Bounds on the magnetization curve of the spin-1/2 Heisenberg antiferromagnet on the breathing kagome lattice, J = (1/4, 1)

Spins 1/2 sit on the infinite breathing kagome lattice. Its 2D cell has three sites (A1 to A3), and A2(1,−1) is A2 shifted by (1,−1) cells. Each cell's six bonds form two symmetry classes:
class 1, J₁ = 1/4: A1–A2, A1–A3, A2–A3 (making triangles)
class 2, J₂ = 1: A1–A2(1,−1), A1–A3(0,−1), A2–A3(−1,0) (making triangles)
H = Σ J Sᵢ·Sⱼ − h Σ Sᶻᵢ counts each bond once, with ħ = 1. Bound the ground-state energy per site e at every h ≥ 0, and the field h* at which all spins become polarized.

Decimal bounds and ranges are rounded outwards (lower ends down, upper ends up). Gaps and the trial energy's size come from the rounded bounds.

Let c₁, c₂ be the mean of ⟨S·S⟩ over each class, and m that of ⟨Sᶻ⟩. Then e = (1/4)c₁ + c₂ − hm. A piece with total spin T has Tᶻ ≤ T, so any rising line under its levels, plotted against T, is an operator inequality in Tᶻ. Averaged over the piece's symmetry copies, it holds for these means in any state. S₁, S₂, … are a piece's spins as listed, and a sum of spins shares its letter with its quantum number.

The bond A1–A2 has levels −3/4, 1/4 at T = 0, 1, so c₁ ≥ max[−3/4, 2m − 3/4].
The bond A1–A2(1,−1) likewise gives c₂ ≥ max[−3/4, 2m − 3/4].
(a) On the triangle {A1, A3(0,−1), A2(1,−1)}, T = S₁+S₂+S₃ gives S₁·S₂ + S₁·S₃ + S₂·S₃ = (1/2)T(T+1) − 9/8. Its lowest level for each T is −3/4, 3/4 at T = 1/2, 3/2, and Tᶻ averages to 3m. So
  3c₂ ≥ max[−3/4, (9/2)m − 3/2].
(b) The triangle {A1, A2, A3} has the levels of (a), and Tᶻ averages to 3m. So
  3c₁ ≥ max[−3/4, (9/2)m − 3/2].

Minimizing e under these, with c₁ ≤ 1/4, c₂ ≤ 1/4 and |m| ≤ 1/2, gives a broken line:
h | optimal c₁, c₂ | optimal m | e ≥
0 to 15/8 | −1/4, −1/4 | 1/6 | −5/16 − (1/6)h
above 15/8 | 1/4, 1/4 | 1/2 | 5/16 − (1/2)h
As e is concave in h, and its slope is at least −1/2, only the corners need proof, each by a positive combination of the inequalities:
  h = 0: e = c₂ + (1/4)c₁ ≥ −1/4 − 1/16 = −5/16
  h = 15/8: e = (1/2)(2c₂ − 3m) + (1/8)(2c₁ − 3m) ≥ −1/2 − 1/8 = −5/8

Trial states give upper bounds. In the cone state the spins have azimuth 0° at A1, 120° at A2, 240° at A3 in every cell, and one polar angle θ. So e ≤ −(5/32) sin²θ + (5/16) cos²θ − (1/2)h cos θ, which is least at cos θ = (8/15)h, up to 1.
State 1 has each class-2 triangle at its lowest level with T = Tᶻ = 1/2, shared equally by its sites: c₁ = 1/36, c₂ = −1/4 and m = 1/6, so e ≤ −35/144 − (1/6)h.
State 2 has all spins up: c₁ = 1/4, c₂ = 1/4 and m = 1/2, so e ≤ 5/16 − (1/2)h.

The pieces are added one at a time below. Gaps are relative to 0.243, the size of the trial energy at h = 0. The last column is what the inequalities allow once e is at most the trial energy, before that is rounded.
h | e ≥ from bonds | with (a) | with (b) | e ≤ | gap | m over its saturated value
0 | −0.938 | −0.438 | −0.313 | −0.243 (state 1) | 29% | ≤ 0.41
0.5 | −0.938 | −0.438 | −0.396 | −0.326 (state 1) | 29% | 0.05 to 0.44
1 | −0.938 | −0.521 | −0.480 | −0.409 (state 1) | 29% | 0.19 to 0.50
1.5 | −0.938 | −0.605 | −0.563 | −0.493 (state 1) | 29% | 0.24 to 0.71

Above h = 15/8 the lower bound equals the polarized state's energy, so h* ≤ 15/8 = 1.875. The cone is lower than that state up to h = 15/8. So h* = 15/8 exactly.